Particular solutions in a notched heptagon

The vertices are A(3, 0), B(6, 2), C(5, 5), D(3, 3), E(4, 5), F(1, 4) and G(0, 2), anticlockwise. Enclose the lowest eigenvalues of the continuum −∇² with hard walls.

Bounds are rounded outwards (lower ones down, upper ones up), and the relative error ε is rounded up.

In polar coordinates about a corner, with θ = 0 on the next side and continuous across the polygon, write [ν] = J_ν(1.22r) sin νθ. If ν is a multiple of 180°/angle, this vanishes on both adjacent sides. The sum u of the terms below solves −∇²u = 1.22²u exactly, and is fitted to be small on the walls. Every fit starts from an accurate finite-element estimate of the level.

corner | angle | terms | r, θ at (2.5, 2) | value there
A | 112.62° | 1.22[1.598] − 1.74[3.197] | 2.062, 70.3° | 0.8054
B | 105.26° | −1.98[1.710] + 3.79[3.420] | 3.500, 71.6° | −1.6823
C | 63.43° | 0.72[2.838] | 3.905, 5.2° | 0.0693
D | 341.57° | 1.42[0.527] − 1.98[1.054] − 0.59[1.581] + 3.37[2.108] + 1.14[2.635] − 2.7[3.162] − 0.55[3.689] | 1.118, 180.0° | 1.6314
E | 45° | 5.73[4] | 3.354, 45.0° | 0
F | 135° | 1.31[4/3] − 1.87[8/3] | 2.500, 63.4° | 0.4313
G | 97.13° | −1.7[1.853] + 3.27[3.707] | 2.500, 33.7° | −0.2520

side | u at its midpoint, corner by corner | proved bound on its size along the side
AB | 0.240 + 0.306 − 1.572 − 0.344 + 1.409 = 0.039 | 0.076
BC | −0.700 − 0.233 + 0.455 + 0.010 + 0.486 = 0.018 | 0.12
CD | −0.632 + 0.541 − 0.029 + 0.761 − 0.616 = 0.025 | 0.033
DE | −0.393 + 0.787 − 0.074 + 0.785 − 1.111 = −0.006 | 0.058
EF | −0.134 + 1.496 − 0.259 + 0.264 − 1.338 = 0.029 | 0.046
FG | 0.546 + 0.508 − 0.033 − 2.510 + 1.572 = 0.083 | 0.11
GA | −0.892 − 0.012 + 0.792 + 0.813 − 0.620 = 0.081 | 0.084

On the disc of radius 1.1 about (2.5, 2), the angular mean of u is 1.003 J₀(1.22r), whose square integrates to 1.003²π×1.1²(J₀² + J₁²), with J₀ = 0.598 and J₁ = 0.531 at the rim. So ‖u‖ ≥ 1.56. Then ε = (wall maximum)√area/‖u‖ ≤ 0.12√18/1.56 ≤ 0.33, and Moler–Payne puts a level between 1.22²/(1 ± ε), in [1.11, 2.23]. It is λ₁, since finite elements prove λ₂ ≥ 2.48. Longer sums, with the wavenumber refitted, give:

terms | relative error ε | lower | upper | time
24 | 0.047 | 1.49 | 1.64 | 0.4 s
32 | 0.0053 | 1.553 | 1.570 | 0.5 s
40 | 0.00031 | 1.56094 | 1.56192 | 0.5 s
48 | 9.1×10⁻⁵ | 1.56128 | 1.56157 | 0.6 s

With one corner left out and all 40 terms placed at the others, ε is useless without D (ν = 0.527), 0.027 without F (ν = 4/3), 0.020 without A (ν = 1.598), 0.0075 without B (ν = 1.710), 0.0034 without G (ν = 1.853), 0.00042 without E (ν = 4) and 0.00034 without C (ν = 2.838).

Higher levels are enclosed in the same way, and numbered by finite-element bounds on their neighbours.

level | the one before ≤ | the next ≥ | ε, 48 terms | enclosure
2 | 1.57 | 3.61 | 5.6×10⁻⁵ | 2.50128 to 2.50157
3 | 2.51 | 4.94 | 0.00017 | 3.6451 to 3.6464
4 | 3.65 | 5.69 | 0.00049 | 5.0369 to 5.0419